The Neumann gap of a polyomino of 26 squares

· · · · A · · ·
· · · B C D · ·
E F G H I · · ·
J K L M N O · ·
P Q R · · S T U
V W X · · · · ·
Y Z · · · · · ·

With ∂ψ/∂n = 0 on the boundary of these 26 unit squares, the continuum −∇² has λ₁ = 0. Bound λ₂. Refine the bounds with high-order elements.

Bounds are rounded outwards (lower ones down, upper ones up). Widths come from the printed bounds.

Let m be the mean of ψ on a square. Over adjacent pairs, Σ(m − m′)² ≤ ∫|∇ψ|², and the variance within the squares is at most ∫|∇ψ|²/π². Adding the variances between and within them gives 1/λ₂ ≤ 1/a + 1/π², where a is the gap of the squares' graph Laplacian.

Dropping CI, EJ, FK, HM, IN, PQ, QR, VW, WX and YZ leaves a tree. Join every pair of squares by its path. By Cauchy–Schwarz, 26/a is at most the largest total length of the paths through one link.

link | smaller side | sizes | each side's summed distances to it | total length
GL | ABCDEFGHI | 9, 17 | 19, 48 | 9×17 + 17×19 + 9×48 = 908
KL | JKPQVWYZ | 8, 18 | 16, 52 | 8×18 + 18×16 + 8×52 = 848
LM | MNOSTU | 6, 20 | 15, 55 | 6×20 + 20×15 + 6×55 = 750
GH | ABCDHI | 6, 20 | 10, 68 | 6×20 + 20×10 + 6×68 = 728
MN | NOSTU | 5, 21 | 10, 75 | 5×21 + 21×10 + 5×75 = 690
NO | OSTU | 4, 22 | 6, 96 | 4×22 + 22×6 + 4×96 = 604
BH | ABCD | 4, 22 | 5, 89 | 4×22 + 22×5 + 4×89 = 554
JK | JPVY | 4, 22 | 6, 76 | 4×22 + 22×6 + 4×76 = 524
OS | STU | 3, 23 | 3, 118 | 3×23 + 23×3 + 3×118 = 492
BC | ACD | 3, 23 | 2, 111 | 3×23 + 23×2 + 3×111 = 448
JP | PVY | 3, 23 | 3, 98 | 3×23 + 23×3 + 3×98 = 432
KQ | QWZ | 3, 23 | 3, 80 | 3×23 + 23×3 + 3×80 = 378
ST | TU | 2, 24 | 1, 141 | 2×24 + 24×1 + 2×141 = 354
PV | VY | 2, 24 | 1, 121 | 2×24 + 24×1 + 2×121 = 314
QW | WZ | 2, 24 | 1, 103 | 2×24 + 24×1 + 2×103 = 278
FG | EF | 2, 24 | 1, 81 | 2×24 + 24×1 + 2×81 = 234
LR | RX | 2, 24 | 1, 73 | 2×24 + 24×1 + 2×73 = 218
TU | U | 1, 25 | 0, 165 | 25 + 165 = 190
VY | Y | 1, 25 | 0, 145 | 25 + 145 = 170
AC | A | 1, 25 | 0, 135 | 25 + 135 = 160
CD | D | 1, 25 | 0, 135 | 25 + 135 = 160
WZ | Z | 1, 25 | 0, 127 | 25 + 127 = 152
EF | E | 1, 25 | 0, 105 | 25 + 105 = 130
HI | I | 1, 25 | 0, 97 | 25 + 97 = 122
RX | X | 1, 25 | 0, 97 | 25 + 97 = 122

So a ≥ 13/454 and λ₂ ≥ 0.0285. The full Laplacian has the diagonal (1, 2, 4, 1, 2, 3, 3, 4, 3, 3, 4, 4, 3, 3, 2, 3, 4, 3, 2, 2, 1, 3, 4, 2, 2, 2). With 0.0855 taken off it, the pivots are 0.915, 1.91, 2.30, 0.479, 1.91, 2.39, 2.50, 2.77, 1.34, 2.25, 2.70, 2.83, 1.76, 0.910, 0.816, 2.19, 2.28, 0.390, −2.64, 2.29, 0.478, 2.36, 2.84, 0.887, 1.31, 0.00044. Only S's is negative, so a > 0.0855 and λ₂ ≥ 0.0847. From above, try a bilinear ψ with these corner values:

  ·   ·   ·   ·   7   7   ·   ·   ·
  ·   ·   ·   5   6   7   8   ·   ·
 −8  −7  −4   2   6   7   8   ·   ·
 −9  −8  −5   0   5  10  15   ·   ·
−10  −9  −7  −3   6  14  18  23  24
−12 −11 −10  −9   ·  18  20  23  24
−13 −13 −12 −11   ·   ·   ·   ·   ·
−14 −13 −13   ·   ·   ·   ·   ·   ·

Summed from A to Z, ∫|∇ψ|² = (4 + 60 + 6 + 6 + 12 + 60 + 196 + 136 + 76 + 12 + 52 + 160 + 316 + 300 + 196 + 30 + 52 + 168 + 112 + 106 + 6 + 16 + 30 + 30 + 4 + 4)/6 = 1075/3, ∫ψ² = (1642 + 840 + 1524 + 2028 + 2310 + 1326 + 208 + 448 + 1798 + 2922 + 1918 + 586 + 298 + 2904 + 7408 + 3984 + 3106 + 1974 + 11080 + 15928 + 19884 + 5410 + 4776 + 3984 + 6322 + 5854)/36 = 55231/18 and ∫ψ = −1/4. Without its mean, ψ gives λ₂ ≤ 0.117. On triangles of diameter h, Crouzeix–Raviart elements with Liu's correction, and conforming linear ones, give these lower and upper bounds:

h | edges | lower | upper | width/upper | time
1 | 173 | 0.095 | 0.117 | 19% | 20 ms
1/2 | 658 | 0.1007 | 0.1094 | 8.0% | 40 ms
1/4 | 2564 | 0.1031 | 0.1066 | 3.3% | 70 ms
1/8 | 10120 | 0.1041 | 0.1056 | 1.4% | 0.7 s (also bounding λ₃ to λ₆)

The finest mesh also proves λ₃ ≥ ρ = 0.211. For a normalized trial state u of energy Λ < ρ and a field σ with div σ = −Λu and σ·n = 0 on the walls, let η² = ∫|σ − ∇u|². Lehmann–Goerisch gives 1/λ₂ ≤ 1/Λ + ρη²/(Λ²(ρ − Λ)).

degree | triangles | η² | lower | upper Λ | width/upper | time
2 | 104 | 0.0026 | 0.1016 | 0.1067 | 4.8% | 30 ms
3 | 320, graded | 3.4×10⁻⁵ | 0.104784 | 0.104852 | 0.065% | 60 ms
4 | 536, graded | 9.3×10⁻⁷ | 0.1048261 | 0.10482804 | 0.0019% | 0.1 s